He⁺ in a harmonic well and in an electric field of 0.05, m = 1: finding a lower bound with a short, complete proof

An electron moves at distance r from a nucleus of charge 2 fixed at the origin. A harmonic trap centred on the origin has frequency 0.2 along z and 0 across. An electric field of 0.05 is parallel to z. E is the lowest level with angular momentum 1 about the z axis. In atomic units
  H = −∇²/2 + V, with V = −2/r + z/20 + z²/50.
A large variational calculation gives a computed E, which guides the searches but is not used in the proofs. The task is to prove a lower bound without a basis set, and to find an upper bound.

The configurations are |z| ≤ r. The lowest state is unique and has no nodes beyond those that its symmetry forces, so it is χ times a function of r and z, where χ = x + iy. As ∇²χ = 0, ∇²(χf) = χΔf, where Δf = ∇²f + 2∇χ·∇f/χ. Then
  |∇r|² = 1, |∇z|² = 1, ∇r·∇z = z/r, Δr = 4/r, Δz = 0.

The local energy of φ = χ exp(−S) is
  W = Hφ/φ = V + ΔS/2 − |∇S|²/2.
For any state ψ of this form, integration by parts gives ⟨ψ|H − W|ψ⟩ = ∫|∇ψ − ψ∇φ/φ|²/2 ≥ 0, so E ≥ inf W (Barta's inequality). Here S must be finite inside the region. It may have cusps, but no kink across a surface, which would add a delta function to W. To be checked by hand, the proof must be short, so allow at most 15 terms in the numerator of W minus a constant, as one fraction in r and z. Limits are for ε → 0⁺. Proved bounds are rounded outwards.

A beam search adds simple terms to S one at a time, within that limit, with constants sized from the variational calculation. At each step it keeps up to three forms of S, judged by their gap to the computed E and the length of the numerator, and in all it tries about 35. The steps below retrace the winning form, and show in hindsight that all but the last fall short of the final bound. Each new term is compared with others that are picked afterwards, from those that do clearly worse, or from the best few of those that are too long for the search.

Start with S = αr + βz, for which
  W = 2(α − 1)/r − α²/2 − β²/2 − αβz/r + z/20 + z²/50.
A search over simple configurations finds a few that bound inf W from above.
  At r = ε, z = ε (at the origin, along +z), εW tends to C₁ = 2α − 2, which must not be negative.
  At r = 1/ε + 1, z = −1 (far away, at 90° to +z), W tends to W₁ = −α²/2 − β²/2 − 3/100.
So inf W ≤ W₁ + C₁/2 = −α²/2 − β²/2 + α − 103/100 = −53/100 − (α − 1)²/2 − β²/2. Whatever the coefficients, that is at most −0.53.

Some candidates for a term γf, with all the coefficients optimized (computed):
  f | terms in the numerator | best γ | inf W
  z³/r² | 11 | no gain (meaning under about 1% of what is left to gain)
  z² | 6 | 0.017 | −0.517
  ln(3 + r − z) | 16 | 0.12 | −0.510
  ln(3 + z²) | 13 | 0.088 | −0.528
  z³/r | 11 | no gain
Another candidate within the limit, ln(1 + r), does better at this step. But the winning form has f = z², for which Δf = 2, so that S = αr + βz + γz².
The optimum has α ≈ 1.00, β ≈ 0.0533 and γ ≈ 0.0168. To leave room to round the coefficients, aim for E ≥ −0.52.

Round the coefficients to fractions one at a time, optimizing the rest again. Repeat with larger denominators, and keep the shortest proof found. With S = 401r/400 + 19z/400 + 3z²/200,
  ∂S/∂r = 401/400
  ∂S/∂z = 19/400 + 3z/100
  ΔS = 401/(100r) + 3/100
Multiply W + 0.52 by D = 320000r, which is positive, one part at a time:
  D(V + 0.52) = −640000 + 166400r + 16000rz + 6400rz²
  DΔS/2 = 641600 + 4800r
  D|∇S|²/2 = 160801r + 802z(19 + 12z) + r(19 + 12z)²
    = 161162r + 15238z + 456rz + 9624z² + 144rz²
  N = D(W + 0.52) = 1600 + 10038r − 15238z + 15544rz − 9624z² + 6256rz²
First put r = v + w and z = v, with v ≥ 0 and w ≥ 0. Then
  N = 1600 − 5200v + 10038w + 5920v² + 15544vw + 6256v³ + 6256v²w
Rounding each coefficient down gives N ≥ 100Q, where
  Q = 16 − 52v + 100w + 59v² + 150vw + 62v³ + 62v²w = 13(1 − 2v)² + 3 + 100w + 7v² + 150vw + 62v³ + 62v²w
For the remaining configurations put r = v + w and z = −v, with v ≥ 0 and w ≥ 0. Then
  N = 1600 + 25276v + 10038w − 25168v² − 15544vw + 6256v³ + 6256v²w
Rounding each coefficient down gives N ≥ 50Q, where
  Q = 32 + 504v + 200w − 504v² − 312vw + 125v³ + 125v²w = 4(2 + 23v)(2 − v)² + 11w(4 − 3v)² + 24v(7 − 3v)²/7 + 24w(1 − v)² + 15v³/7 + 2v²w
In the final forms, every term is a product of squares and of factors that are nonnegative in the allowed ranges, so W ≥ −0.52 everywhere, and E ≥ −0.52.

For an upper bound, try ψ = χP exp(−S), with S = αr and P a polynomial. With the parameters optimized (computed), a constant polynomial gives −0.4715.
For one more term in it, eight candidates are tried. The best, and a few of those that do clearly worse, would give:
  rz: −0.4783
  z: −0.4794
  rz²: −0.4737
  r²z: −0.4756
Keep z.

Take S = 18r/17 and P = 8 − z. By the variational principle E ≤ ⟨WP² + |∇P|²/2⟩/⟨P²⟩, where ⟨X⟩ is the mean of X with weight |χ|² exp(−2S). Here
  W = V + ΔS/2 − |∇S|²/2 = 2/(17r) − 162/289 + z/20 + z²/50
  P² = 64 − 16z + z²
  |∇P|²/2 = 1/2
Averaged over directions with weight |χ|², z → 0, z² → r²/5, z³ → 0 and z⁴ → 3r⁴/35. The radial integral has the weight r⁴, with r from 0 to ∞. Every integrand is then a polynomial times an exponential, and ∫rⁿ exp(−kr) = n!/kⁿ⁺¹. This gives ⟨1/r⟩ = 9/17, ⟨z/r⟩ = 0, ⟨z²/r⟩ = 17/36, ⟨z⟩ = 0, ⟨z²⟩ = 289/216, ⟨z³⟩ = 0 and ⟨z⁴⟩ ≈ 7.161.
With the exact means, ⟨P²⟩ ≈ 65.338 and ⟨WP² + |∇P|²/2⟩ ≈ −31.298, which proves E ≤ −0.4790.

Together, −0.52 ≤ E ≤ −0.4790, a window of 0.041.